The hyperfine ground state of a copper complex with 24 nuclei

A spin 1/2, S₁, has H = Σ A S₁·I (model values, MHz) with 1 × ⁶³Cu (I = 3/2, A = 40), 4 × ³¹P (I = 1/2, A = 10), 8 × ³⁵Cl (I = 3/2, A = 8), 1 × ¹⁴N (I = 1, A = 5), 2 × ³¹P (I = 1/2, A = 1) and 8 × ¹⁴N (I = 1, A = −2). Bound the lowest energy E₀.

Bounds are rounded outwards (lower ones down, upper ones up), term by term in the sums for δ and for the coupled state. Errors come from the printed bounds.

E₀ is at least the sum of the minima of H's parts, and for spins a ≤ b a dot product lies between −a(b+1) and ab. Nucleus by nucleus, E₀ ≥ −40×(1/2)×(3/2 + 1) − 4×10×(1/2)×(1/2 + 1) − 8×8×(1/2)×(3/2 + 1) − 5×(1/2)×(1 + 1) − 2×1×(1/2)×(1/2 + 1) − 8×2×(1/2)×1 = −174.5.

Call the groups' total spins S₂ to S₇. A star of bonds has no sign problem, so by Perron–Frobenius the ground state has each at its largest size, K = 3/2 for S₂, 4×1/2 = 2 for S₃, 8×3/2 = 12 for S₄, 1 for S₅, 2×1/2 = 1 for S₆ and 8×1 = 8 for S₇. Lieb–Mattis gives its total spin, S = |3/2 + 2 + 12 + 1 + 1 − 8 − 1/2| = 9. The collinear state gives E₀ ≤ −(1/2)×(40×3/2 + 10×2 + 8×12 + 5×1 + 1×1 + 2×8) = −99, and group by group E₀ ≥ −40×(1/2)×(3/2 + 1) − 10×(1/2)×(2 + 1) − 8×(1/2)×(12 + 1) − 5×(1/2)×(1 + 1) − 1×(1/2)×(1 + 1) − 2×(1/2)×8 = −131.

Slice the couplings into nested layers, each with one coupling to a sum of spins S(…):
  30 S₁·S₂ ≥ −30×(1/2)×(3/2 + 1) = −37.5
  2 S₁·S(2,3) ≥ −2×(1/2)×(7/2 + 1) = −4.5
  3 S₁·S(2,3,4) ≥ −3×(1/2)×(31/2 + 1) = −24.75
  4 S₁·S(2,3,4,5) ≥ −4×(1/2)×(33/2 + 1) = −35
  S₁·S(2…6) ≥ −1×(1/2)×(35/2 + 1) = −9.25
  −2 S₁·S₇ ≥ −2×(1/2)×8 = −8
So E₀ ≥ −119.

The negative couplings give at least −8, and the positive ones can be treated better. For spin 1/2 and A > 0 the ground state has every group up and the central spin down, mixed with single flip-flops. Its energy is −ΣAK/2 − δ, where the secular equation reads δ = Σ A²K/(2ΣAK + 2δ − A). Here 2ΣAK = 364 and A²K = 40²×3/2 = 2400, 10²×2 = 200, 8²×12 = 768, 5²×1 = 25, 1²×1 = 1. The right side falls with δ, so upper and lower bounds alternate, starting from half the largest A:
  δ ≤ 20 gives δ ≥ 2400/364 + 200/394 + 768/396 + 25/399 + 1/403 ≥ 6.593 + 0.507 + 1.939 + 0.062 + 0.002 = 9.103
  δ ≥ 9.103 gives δ ≤ 2400/342.206 + 200/372.206 + 768/374.206 + 25/377.206 + 1/381.206 ≤ 7.014 + 0.538 + 2.053 + 0.067 + 0.003 = 9.675
  δ ≤ 9.675 gives δ ≥ 2400/343.35 + 200/373.35 + 768/375.35 + 25/378.35 + 1/382.35 ≥ 6.9899 + 0.5356 + 2.046 + 0.066 + 0.0026 = 9.6401
  δ ≥ 9.6401 gives δ ≤ 2400/343.2802 + 200/373.2802 + 768/375.2802 + 25/378.2802 + 1/382.2802 ≤ 6.9914 + 0.5358 + 2.0465 + 0.0661 + 0.0027 = 9.6425
So E₀ ≥ −8 − (364/4 + 9.6425) = −108.6425.

From above, couple spins of sizes a and b to c (a ⊗ b → c), step by step. In a coupled state Sᵢ acts as gᵢS(X) (projection theorem), with g = 1 at first. Joining X to Y adds the energy G times the product S(X)·S(Y), where G = Σ A gᵢgⱼ over the bonds between them:
  Align S(1,7) to 17/2: g = 1/17 for spin 1/2 and 16/17 for spin 8, inner bonds −2×4 = −8.
  Align S(3,4,5) to 15: g = 1/15 for spin 1, 2/15 for spin 2 and 4/5 for spin 12.
  S(1,7) with S₂, 17/2 ⊗ 3/2 → 7: product (56 − 80.75 − 3.75)/2 = −14.25, G = 40×(1/17) = 40/17, energy −570/17; g scales by (80.75 − 14.25)/56 = 19/16 and −3/16.
  S(1,2,7) with S(3,4,5), 7 ⊗ 15 → 8: product (72 − 56 − 240)/2 = −112, G = 10×(19/272)×(2/15) + 8×(19/272)×(4/5) + 5×(1/15)×(19/272) = 2299/4080, energy < −63.109; g scales by (56 − 112)/72 = −7/9 and 16/9.
  S(1…5,7) with S₆, 8 ⊗ 1 → 9: product (90 − 72 − 2)/2 = 8, G = 1×(−133/2448) = −133/2448, energy −133/306.
So E₀ ≤ −8 − 570/17 − 63.109 − 133/306 < −105.07, with S = 9.

Diagonalizing 4319 states certifies −108.286 ≤ E₀ ≤ −108.285 MHz. Measured from the upper end, and relative to the 9.285 that it gains below the collinear state, the errors are 713% for nuclei, 245% for groups, 115% for layers, 3.9% for δ and 35% for the coupled state. At total Sᶻ = 9, ⟨Sᶻ⟩ ≈ −0.428 for S₁, 1.380 for S₂, 1.894 for S₃, 11.396 for S₄, 0.956 for S₅, 0.985 for S₆ and −7.182 for S₇, which add up to it apart from rounding.